The vertical singlet–triplet gap of GaN, by partitioning

GaN has a bond of 2.02 Å, with z pointing from Ga to N. Ĥ is the Coulomb Hamiltonian of 8 electrons (30 more are frozen) in 8 orbitals: 8σ² 9σ² 10σ² 4π² of Hartree–Fock (ROHF) in cc-pVTZ, and the 3 virtual combinations closest to the STO-3G space. Its rounded integrals define a finite-basis problem, not the continuum one. Energies are in mEh, with totals counted from E(ROHF) = −1977.678 Eh. The spin-averaged Fock levels are 8σ −932 (85% on N), 9σ −479 (51% on Ga), 10σ −318 (65% on Ga), 4π −148 (95% on N), 5π 136 (96% on Ga) and 11σ 341 (72% on Ga). Percentages are uncertified weights of orbitals on atoms and, below, of vectors in excitations i → a of the ROHF determinant (only the largest are listed). The active orbitals are then relaxed to minimize the mean energy of the two states below (CASSCF), and keep their names.

Bound G = E(triplet) − E(singlet) between the lowest states of each spin in these orbitals (labels in C₂v), from growing sets of perturbatively selected configurations. Bounds are rounded outwards. Widths are taken from the printed bounds; other table entries, intermediate steps and diagnostics use unrounded values.

As an exception, the bounds on G come from the printed bounds on the two energies. The Ritz bound U is rounded up.

Each set starts from the heaviest configuration in its spin's lowest state, as found by an untimed diagonalization. The kept configurations give a Ritz bound U, with residual r. Replacing Ĥ's block among the others by anything smaller gives a lower bound, as a small Schur complement. Two choices are a flat floor q, and a scaled diagonal U + κ(D − U), with D each configuration's mean energy. The best q and κ are found from that whole block, and proved by Cholesky factorizations. For small r, the scaled bound is usually about U − e₂/κ, where e₂ = Σr²/(D − U) is the second-order correction.

The singlet (492 ¹A₁ states) starts from another filling of 4π². Left outside is a state that is 52% other fillings of 4π², too low for a useful κ. With a residual norm of 333.68 and q = 28, the flat bound is 65.50 − √(37.50² + 333.68²) ≈ −270.3.
kept | ms | U | ‖r‖ | q | flat bound | e₂ | κ | scaled bound | state that limits κ
1 | 26 | 103.1 | 334 | 28 | −270.3 | – | – | – | 52% other fillings of 4π²
5 | 25 | 52.3 | 245 | 36 | −243.7 | – | – | – | 34% 10σ² → 4π²
15 | 49 | 28.2 | 190 | 37 | −206.3 | 26.0 | 0.01 | −203.0 | 35% 10σ² → 4π²
45 | 50 | 5.4 | 104 | 306 | −309.0 | 5.92 | 0.38 | −268.1 | 52% 10σ² → 4π²
108 | 60 | 0.0 | 53.9 | 576 | −53.2 | 1.47 | 0.52 | −46.7 | 25% 9σ 10σ² → 4π² 11σ
221 | 95 | −1.5 | 31.5 | 771 | −3.5 | 0.424 | 0.57 | −2.6 | 34% 9σ² 10σ → 4π² 11σ
With 108 kept, the scaled bound is 45 under the uncertified −2.086, and the flat one 51. Plain U − e₂ is no bound: with 15 kept it gives 2.2, above that −2.086.

The triplet (584 ³A₂ states) starts from ROHF's occupations. Its largest second-order terms are 10.2 (10σ 4π → 5π 11σ), 6.18 (9σ 4π → 5π 11σ) and 5.38 (10σ² → 5π²). With a residual norm of 251.66 and q = 140, the flat bound is 72.60 − √(67.40² + 251.66²) ≈ −188.0.
kept | ms | U | ‖r‖ | q | flat bound | e₂ | κ | scaled bound | state that limits κ
1 | 73 | 5.3 | 252 | 140 | −188.0 | 57.8 | 0.36 | −114.4 | 59% 10σ² → 4π 5π
5 | 71 | −6.2 | 242 | 142 | −187.6 | 48.1 | 0.38 | −109.3 | 57% 10σ² → 4π 5π
16 | 73 | −25.3 | 187 | 143 | −155.2 | 25.5 | 0.41 | −83.9 | 56% 10σ² → 4π 5π
51 | 74 | −46.3 | 84.8 | 299 | −68.8 | 4.61 | 0.56 | −54.8 | 49% 10σ² → 4π 5π
122 | 89 | −50.5 | 43.9 | 560 | −54.5 | 0.935 | 0.66 | −52.2 | 29% 10σ² → 5π²
268 | 150 | −51.30 | 19.9 | 600 | −52.00 | 0.158 | 0.67 | −51.56 | 25% 10σ² → 5π²
With 122 kept, the scaled bound is 0.74 under the uncertified −51.463, and the flat one 3.0. Plain U − e₂ is no bound: with 16 kept it gives −50.8, above that −51.463. Ignoring the signs outside the kept 122, as Gershgorin's discs do, would cut κ from 0.66 to −0.01.

Factorizations show that no other symmetry of either spin in this space falls below its bound. Row by row, with the better lower bound, G lies in [−217.5, 275.6], [−161.6, 237.5], [−112.1, 177.7], [−60.2, 221.8], [−52.2, −3.8] and [−50.06, −48.70]. The last is [−1.363, −1.325] eV, with a width of 2.8% of the uncertified |G| = 49.38 mEh. In this space the triplet is lower, as row 5 is the first to show.

Varying Ga–N, with new orbitals and about 45% kept:
Ga–N | singlet | energy | triplet | energy | G
1.80 Å | ¹B₁, 69% 10σ → 4π | [−17.22, −16.55] | ³B₁, 63% 10σ → 4π | [−47.88, −47.06] | [−31.33, −29.84]
2.02 Å | ¹A₁, 88% other fillings of 4π² | [−2.6, −1.5] | ³A₂, 94% ROHF's occupations | [−51.56, −51.30] | [−50.06, −48.70]
2.40 Å | ¹A₁, 88% other fillings of 4π² | [19.24, 19.78] | ³A₂, 91% ROHF's occupations | [−34.66, −34.46] | [−54.44, −53.70]
2.70 Å | ¹A₁, 87% other fillings of 4π² | [44.74, 45.09] | ³A₂, 87% ROHF's occupations | [−16.125, −16.032] | [−61.215, −60.772]
3.20 Å | ¹A₁, 76% other fillings of 4π² | [79.930, 79.960] | ³A₂, 63% ROHF's occupations | [−4.718, −4.702] | [−84.678, −84.632]

So G falls at each step from 1.80 Å to 3.20 Å.